The 2pσ level of He⁺ beside an antiproton at R = 2 bohr

An electron in ℝ³ has H = −½Δ − 2/r_A + 1/r_B in atomic units, with A and B fixed 2 apart. In ξ = (r_A+r_B)/2 and η = (r_B−r_A)/2, 2pσ has axial angular momentum m = 0, no node in ξ and one node in η. We enclose the 2pσ eigenvalue E.

Bounds are rounded outwards (lower ones down, upper ones up). Gaps and percentages come from the printed numbers, unless stated otherwise.

At R = 0 the level is the 2p state of charge 1, at −1/8. At large R, 2pσ becomes A's n = 2 parabolic state with n₁ = 0, n₂ = 1, at −1/2.

With E = −(1/2)p², 2r_Ar_B(H−E) splits into
X = −∂(ξ²−1)∂ + p²(ξ²−1) − 2ξ on ξ > 1 and Y = −∂(1−η²)∂ + p²(1−η²) − 6η on |η| < 1.
Let α be X's lowest eigenvalue, and β Y's second. Both grow with p, and they cancel at the p of 2pσ. So any p and λ with α ≥ λ ≥ −β prove E ≥ −(1/2)p², and the reverse inequalities prove the reverse.

For a lower bound take p = 0.475 and λ = −2.72, and put ν = 2/2p = 40/19 and x = 0.95(ξ−1). Expand in Laguerre functions, f = e^(−x/2) Σ cₖLₖ(x). X is the diagonal 1.9(k+1/2) − ν(ν−1) − 2, plus D†D with D = x d/dx + x/2 − 21/19. D†D is a sum of squares that link neighbouring k. Dropping the squares that reach k ≥ 2 can only lower X + 2.72. It leaves a diagonal tail ≥ 3.14 and this form, exact in the proof and rounded here:
−0.6569c₀² + 1.243c₁² + (1.105c₀ + c₁)².
Gaussian elimination, here and below on the exact form, gives the pivots 0.565 (c₀), 0.0800 (c₁). Each negative one counts an eigenvalue under λ, and with no negative pivot, α ≥ −2.72.

On series Σ (2l+1)uₗPₗ(η) of Legendre polynomials, Y − 2.72 has the form Σ [(2l+1)(l²+l−8.72)uₗ² + 6(l+1)(uₗ−uₗ₊₁)² + 0.225625(l+1)(l+2)(uₗ−uₗ₊₂)²/(2l+3)]. Dropping the squares that reach l ≥ 5 leaves a tail ≥ 21.28 and this symmetric 5×5 band matrix:
l | diagonal | to l+1 | to l+2 | pivot
0 | −2.570 | −6 | −0.1504 | −2.57
1 | −1.889 | −12 | −0.2708 | 12.1
2 | 16.94 | −18 | −0.3868 | 5.75
3 | 65.23 | −24 | – | 7.24
4 | 125.9 | – | – | 38.0
With one negative pivot, β ≥ 2.72 and E ≥ −(1/2)(0.475)² ≥ −0.1129.

For an upper bound keep every square, but set the coefficients with k ≥ 2 or l ≥ 5 to zero, which can only raise α and β. At p = 0.47, λ = −2.75 and ν = 100/47, X + 2.75 gives
−0.7093c₀² + 1.171c₁² + (1.128c₀ + c₁)² + (0.1277c₁)²,
which is about −0.072 at (c₀, c₁) = (2, −1), so α < −2.75. Y − 2.75 gives Σ [(2l+1)(l²+l−8.75)uₗ² + 6(l+1)(uₗ−uₗ₊₁)² + 0.2209(l+1)(l+2)(uₗ−uₗ₊₂)²/(2l+3)]:
l | diagonal | to l+1 | to l+2 | pivot
0 | −2.603 | −6 | −0.1473 | −2.60
1 | −1.985 | −12 | −0.2651 | 11.8
2 | 16.78 | −18 | −0.3787 | 5.31
3 | 65.51 | −24 | – | 2.67
4 | 156.2 | – | – | −83.9
With 2 negative pivots, β < 2.75 and E < −0.1104.

Keeping N Laguerre and L Legendre terms, and tuning p, gives these bounds on E. The spreads are the distances between the two bounds on α, and on β, at the true p.
N | L | α spread | β spread | lower | upper | gap/(−E) | time
0 | 0 | – | – | −4.17 | none | – | 5 ms
2 | 3 | 0.003 | 2 | −0.182 | −0.099 | 75% | 7 ms
2 | 5 | 0.003 | 0.01 | −0.11172 | −0.11128 | 0.40% | 6 ms
3 | 7 | 0.0002 | 2×10⁻⁶ | −0.1113624 | −0.1113566 | 0.0052% | 8 ms
4 | 7 | 2×10⁻⁵ | 2×10⁻⁶ | −0.11136021 | −0.11135939 | 0.00074% | 7 ms
5 | 7 | 4×10⁻⁶ | 2×10⁻⁶ | −0.11135995 | −0.11135972 | 0.00021% | 6 ms
6 | 9 | 1×10⁻⁶ | 6×10⁻¹¹ | −0.111359824 | −0.111359788 | 3.2×10⁻⁵% | 6 ms
8 | 9 | 9×10⁻⁸ | 6×10⁻¹¹ | −0.1113598097 | −0.1113598064 | 3.0×10⁻⁶% | 7 ms
The first row, with no squares, solves 2p + 1/p − 1/p² = 6. With long cuts but one whole group of squares omitted, the bound is −2.02 without 6(1−η) (1714% too low), −0.134 without D†D (20% too low) and −0.1174 without p²(1−η²) (5.4% too low).

Uncertified, the eigenfunctions of X and Y for 2pσ have ⟨ξ⟩ = 3.375, ⟨ξ²⟩ = 14.65, ⟨η⟩ = 0.089 and ⟨η²⟩ = 0.305. So ⟨1/r_A⟩ = (3.375 + 0.089)/(14.65 − 0.305) = 0.241, ⟨1/r_B⟩ = (3.375 − 0.089)/(14.65 − 0.305) = 0.229. Their unrounded values give ⟨−½Δ⟩ = 0.142 and, by the virial theorem, dE/dR = −0.016.

Changing the number of η nodes from 1, cuts that reach a gap of 0.01% before rounding give:
level | ξ, η nodes | p | N | L | E
1sσ | 0, 0 | 1.7 | 3 | 7 | [−1.5095, −1.5093]
2pσ | 0, 1 | 0.47 | 3 | 7 | [−0.11137, −0.11135]
3dσ | 0, 2 | 0.32 | 4 | 7 | [−0.050086, −0.050084]
4fσ | 0, 3 | 0.25 | 4 | 7 | [−0.030440, −0.030438]
5gσ | 0, 4 | 0.20 | 5 | 8 | [−0.019815, −0.019814]